A ladder of bounds on the lowest ¹Σ⁺, ³Σ⁺ and ³Π levels of Li₂⁴⁺ beside two charges −1/2 (line, R = 0.8 bohr)

Two electrons move in the continuum around fixed point charges: Li(1), Li(2), X(1) and X(2) lie on a line in that order, with spacing R, where R = 0.8. In atomic units Ĥ = h₁ + h₂ + 1/r₁₂, with h = −∇²/2 − 3/r_Li(1) − 3/r_Li(2) + (1/2)/r_X(1) + (1/2)/r_X(2). Energies omit the Coulomb energy among the centres, −(3/2)/0.8 + (1/4)/0.8 + 9/0.8 − 2·(3/2)/1.6 − (3/2)/2.4 = 7.1875. The point group is C∞v, of whose rotations about the z axis only multiples of 45° are used to sort the states. In each of the sectors ¹Σ⁺ (totally symmetric), ³Σ⁺ and ³Π (transforming like x), the levels are E₀ ≤ E₁ ≤ …, with each multiplet counted once. Enclose E₀.

Bounds are rounded outwards (lower ones and ρ down, upper ones up). Percentage gaps come from the printed numbers.

The simplest bound drops the negative charges, which only repel the electrons, and unites the other centres. With the hydrogen-like g_A = −∇²/2 − 6/r_A, h ≥ (1/2)g_Li(1) + (1/2)g_Li(2), so dropping the electrons' own repulsion and filling each g's shells gives at least −36 for singlets (1s²) and −22.5 for triplets (1s 2s). The states of h below −1.12 are counted by the eigenvalues above 1 of its Birman–Schwinger kernel. Expanding that in 1540 Sturmians, with a bound on the rest, shows that eigenvalue number 15 is at most 0.939, so there are only 14: 6×σ + 3×π + δ. Gaussian orbitals |i⟩ approximate those, and 3×σ + 2×π more, marked °, allow for correlation. Bounds on their residuals prove h ≥ Σ eᵢ|i⟩⟨i| − 1.12(1 − P), where P projects on all 21. These are the main ones used below, with their radius about the centre of |charge|, their mean inverse distance from each kind of centre (which shows where they sit) and their e:

orbital | √⟨r²⟩ | ⟨1/r_Li(1)⟩ | ⟨1/r_Li(2)⟩ | ⟨1/r_X(1)⟩ | ⟨1/r_X(2)⟩ | e
1σ | 0.631 | 2.46 | 2.18 | 0.84 | 0.50 | −8.438
2σ | 0.775 | 2.09 | 2.32 | 0.98 | 0.53 | −5.439
1π | 1.20 | 1.08 | 1.03 | 0.67 | 0.45 | −3.124
3σ | 1.71 | 0.94 | 0.74 | 0.55 | 0.41 | −2.553
4σ | 2.1 | 0.70 | 0.75 | 0.49 | 0.38 | −1.826
2π | 2.1 | 0.63 | 0.63 | 0.53 | 0.40 | −1.539
5σ | 2.1 | 0.64 | 0.68 | 0.77 | 0.63 | −1.408
3π | 2.7 | 0.52 | 0.49 | 0.43 | 0.37 | −1.364
4π° | 1.5 | 1.04 | 1.64 | 0.82 | 0.50 | −0.223

¹Σ⁺ has 9·10/2 (σ⊗σ) + 5·6/2 (π⊗π) + 1·2/2 (δ⊗δ) = 61 configurations. ³Σ⁺ has 9·8/2 (σ⊗σ) + 5·4/2 (π⊗π) = 46 configurations. ³Π has 9·5 (σ⊗π) + 5·1 (π⊗δ) = 50 configurations. Without repulsion a configuration has its bare energy, the sum of its e. A state with an electron outside P is only known to lie above −8.438 − 1.12 = −9.558, a ceiling on every bound from these orbitals. Bazley's projection restores part of the repulsion: by Cauchy–Schwarz, 1/r₁₂ is at least the operator that is (Q r₁₂ Q)⁻¹ on a set Q of configurations and 0 elsewhere, so that replacement lowers every level.

Alone in Q, a configuration is lifted by 1/⟨r₁₂⟩, which is less than its true ⟨1/r₁₂⟩, while the others stay at their bare energies. The lowest few are:

sector | configuration | bare | ⟨r₁₂⟩ | bare + 1/⟨r₁₂⟩ | ⟨1/r₁₂⟩
¹Σ⁺ | (1σ)² | −8.438 − 8.438 = −16.876 | 0.7273 | −15.50 | 1.81
¹Σ⁺ | 1σ 2σ | −8.438 − 5.439 = −13.877 | 0.6679 | −12.38 | 2.05
¹Σ⁺ | 1σ 3σ | −8.438 − 2.553 = −10.991 | 1.592 | −10.36 | 0.857
¹Σ⁺ | (2σ)² | −5.439 − 5.439 = −10.878 | 0.9367 | −9.81 | 1.53
³Σ⁺ | 1σ 2σ | −8.438 − 5.439 = −13.877 | 1.027 | −12.90 | 1.11
³Σ⁺ | 1σ 3σ | −8.438 − 2.553 = −10.991 | 1.618 | −10.37 | 0.719
³Σ⁺ | 1σ 4σ | −8.438 − 1.826 = −10.264 | 1.914 | −9.74 | 0.631
³Σ⁺ | 1σ 5σ | −8.438 − 1.408 = −9.846 | 2.049 | −9.36 | 0.606
³Π | 1σ 1π | −8.438 − 3.124 = −11.562 | 1.247 | −10.76 | 0.945
³Π | 1σ 2π | −8.438 − 1.539 = −9.977 | 1.981 | −9.47 | 0.611
³Π | 1σ 3π | −8.438 − 1.364 = −9.802 | 2.585 | −9.42 | 0.484
³Π | 1σ 4π° | −8.438 − 0.223 = −8.661 | 1.311 | −7.90 | 1.09

With Q made of all configurations of the lowest orbitals (15 s in all), each sector's first two levels are bounded as follows:

orbitals | size of Q in ¹Σ⁺ | E₀ ≥ | E₁ ≥ | size of Q in ³Σ⁺ | E₀ ≥ | E₁ ≥ | size of Q in ³Π | E₀ ≥ | E₁ ≥
1 | 1 | −15.502 | −13.877 | 0 | −13.877 | −10.991 | 0 | −11.562 | −9.977
2 | 3 | −15.446 | −12.379 | 1 | −12.904 | −10.991 | 0 | −11.562 | −9.977
4 | 4 | −15.436 | −12.379 | 1 | −12.904 | −10.991 | 2 | −10.760 | −9.977
5 | 7 | −15.407 | −12.372 | 3 | −12.891 | −10.372 | 3 | −10.751 | −9.977
8 | 13 | −15.402 | −12.343 | 7 | −12.885 | −10.367 | 8 | −10.745 | −9.802
14 | 28 | −15.391 | −12.332 | 18 | −12.876 | −10.350 | 21 | −10.726 | ceiling
17 | 39 | −15.370 | −12.250 | 27 | −12.860 | −10.347 | 32 | −10.712 | ceiling
21 | 61 | −15.269 | −12.137 | 46 | −12.806 | −10.314 | 50 | −10.680 | ceiling

For a normalized ψ of K symmetrized correlated Gaussians, λ = ⟨Ĥ⟩ is an upper bound and r = (Ĥ − λ)ψ is the residual. If λ < ρ ≤ E₁, then (Ĥ − E₀)(Ĥ − ρ) ≥ 0, which gives Temple's E₀ ≥ λ − ‖r‖²/(ρ − λ). Even with half its kinetic energy, h is certified to stay above −13.4. So with T the electrons' kinetic energy and any s > 0, Ĥ + c ≥ (T + s)/2 for c = 26.8 + s/2. Dividing the product by Ĥ + c discounts the residual's short wavelengths, and gives the weighted bound E₀ ≥ λ − μ(ρ + c)/(ρ − λ) for a certified μ ≥ 2⟨r|(T + s)⁻¹|r⟩. Both norms are rounded up far enough to cover the rounding of λ.

¹Σ⁺ has ρ = −12.137, s = 5 and c = 29.3:

K | λ | ‖r‖² | μ | Temple's bound | weighted bound | seconds
4 | −14.953 | 42.8 | 0.434 | −30.2 | −17.599 | 0.1
8 | −15.108 | 30.4 | 0.146 | −25.4 | −15.952 | 0.2
16 | −15.158 | 15.9 | 0.0277 | −20.43 | −15.316 | 0.5
32 | −15.1681 | 8.40 | 0.00439 | −17.94 | −15.1930 | 1
64 | −15.16971 | 2.77 | 0.000456 | −16.084 | −15.17230 | 2.2
128 | −15.169868 | 1.11 | 3.10×10⁻⁵ | −15.536 | −15.170044 | 8.0
256 | −15.1698785 | 0.481 | 4.24×10⁻⁶ | −15.329 | −15.1699025 | 35

In the last row ρ − λ = 3.0328785, so the weighted bound subtracts 4.24×10⁻⁶·17.163/3.0328785 ≤ 0.0000240.

³Σ⁺ has ρ = −10.314, s = 5 and c = 29.3:

K | λ | ‖r‖² | μ | Temple's bound | weighted bound | seconds
4 | −12.521 | 45.9 | 0.443 | −33.4 | −16.332 | 0.09
8 | −12.705 | 37.3 | 0.167 | −28.4 | −14.032 | 0.2
16 | −12.767 | 17.2 | 0.0389 | −19.78 | −13.069 | 0.5
32 | −12.7829 | 9.50 | 0.00490 | −16.64 | −12.8206 | 1.2
64 | −12.78476 | 3.08 | 0.000615 | −14.04 | −12.78949 | 3.3
128 | −12.784974 | 1.58 | 6.88×10⁻⁵ | −13.425 | −12.785503 | 10
256 | −12.7849952 | 0.594 | 1.06×10⁻⁵ | −13.026 | −12.7850767 | 31

In the last row ρ − λ = 2.4709952, so the weighted bound subtracts 1.06×10⁻⁵·18.986/2.4709952 ≤ 0.0000815.

³Π has ρ = −9.558, s = 5 and c = 29.3 (its Gaussians also reach ³Φ, which Bazley's bound puts above −9.558):

K | λ | ‖r‖² | μ | Temple's bound | weighted bound | seconds
4 | −10.473 | 23.4 | 0.318 | −36.1 | −17.335 | 0.1
8 | −10.617 | 17.3 | 0.0861 | −27.0 | −12.223 | 0.3
16 | −10.650 | 8.15 | 0.0155 | −18.12 | −10.931 | 0.6
32 | −10.6571 | 3.42 | 0.00228 | −13.77 | −10.6981 | 1.6
64 | −10.65796 | 1.82 | 0.000397 | −12.32 | −10.66509 | 4.7
128 | −10.65809 | 0.809 | 7.44×10⁻⁵ | −11.394 | −10.65943 | 14
256 | −10.658111 | 0.385 | 2.37×10⁻⁵ | −11.009 | −10.658537 | 47

In the last row ρ − λ = 1.100111, so the weighted bound subtracts 2.37×10⁻⁵·19.742/1.100111 ≤ 0.000426.

Here are the lower bounds together. In brackets is each one's gap to the best upper bound, relative to the ionization energy (the ion's ground energy, from a separate trial function, less this level's upper bound: −8.437 + 15.169 = 6.732 for ¹Σ⁺, −8.437 + 12.784 = 4.347 for ³Σ⁺, −8.437 + 10.658 = 2.221 for ³Π).

method | ¹Σ⁺ | ³Σ⁺ | ³Π
united positive centres | −36 (309%) | −22.5 (223%) | −22.5 (533%)
bare | −16.876 (25%) | −13.877 (25%) | −11.562 (41%)
Bazley, one configuration | −15.502 (4.9%) | −12.904 (2.7%) | −10.760 (4.6%)
Bazley, 21 orbitals | −15.269 (1.5%) | −12.806 (0.48%) | −10.680 (0.99%)
Temple | −15.329 (2.4%) | −13.026 (5.5%) | −11.009 (16%)
weighted | −15.1699025 (0.00036%) | −12.7850767 (0.0019%) | −10.658537 (0.019%)
E₀ ∈ | [−15.1699025, −15.1698785] | [−12.7850767, −12.7849952] | [−10.658537, −10.658111]

³Σ⁺ − ¹Σ⁺ is in [2.3848018, 2.3849073], and the first row whose bound on ³Σ⁺ proves that order is "bare". ³Π − ¹Σ⁺ is in [4.5113415, 4.5117915], and the first row whose bound on ³Π proves that order is "bare". The lowest triplet is ³Σ⁺, as the same methods give ³Π ≥ −10.658537 and at least −9.558 in every other sector. The last trial functions have these means, which are not bounds (Σ runs over the electrons, and equivalent centres are averaged):

state | kinetic energy | r₁₂ | 1/r₁₂ | Σ1/r_Li(1) | Σ1/r_Li(2) | Σ1/r_X(1) | Σ1/r_X(2)
¹Σ⁺ | 8.874 | 0.802 | 1.603 | 4.703 | 4.295 | 1.695 | 0.997
³Σ⁺ | 11.279 | 1.07 | 1.068 | 4.446 | 4.407 | 1.822 | 1.032
³Π | 6.821 | 1.37 | 0.859 | 3.409 | 3.108 | 1.482 | 0.940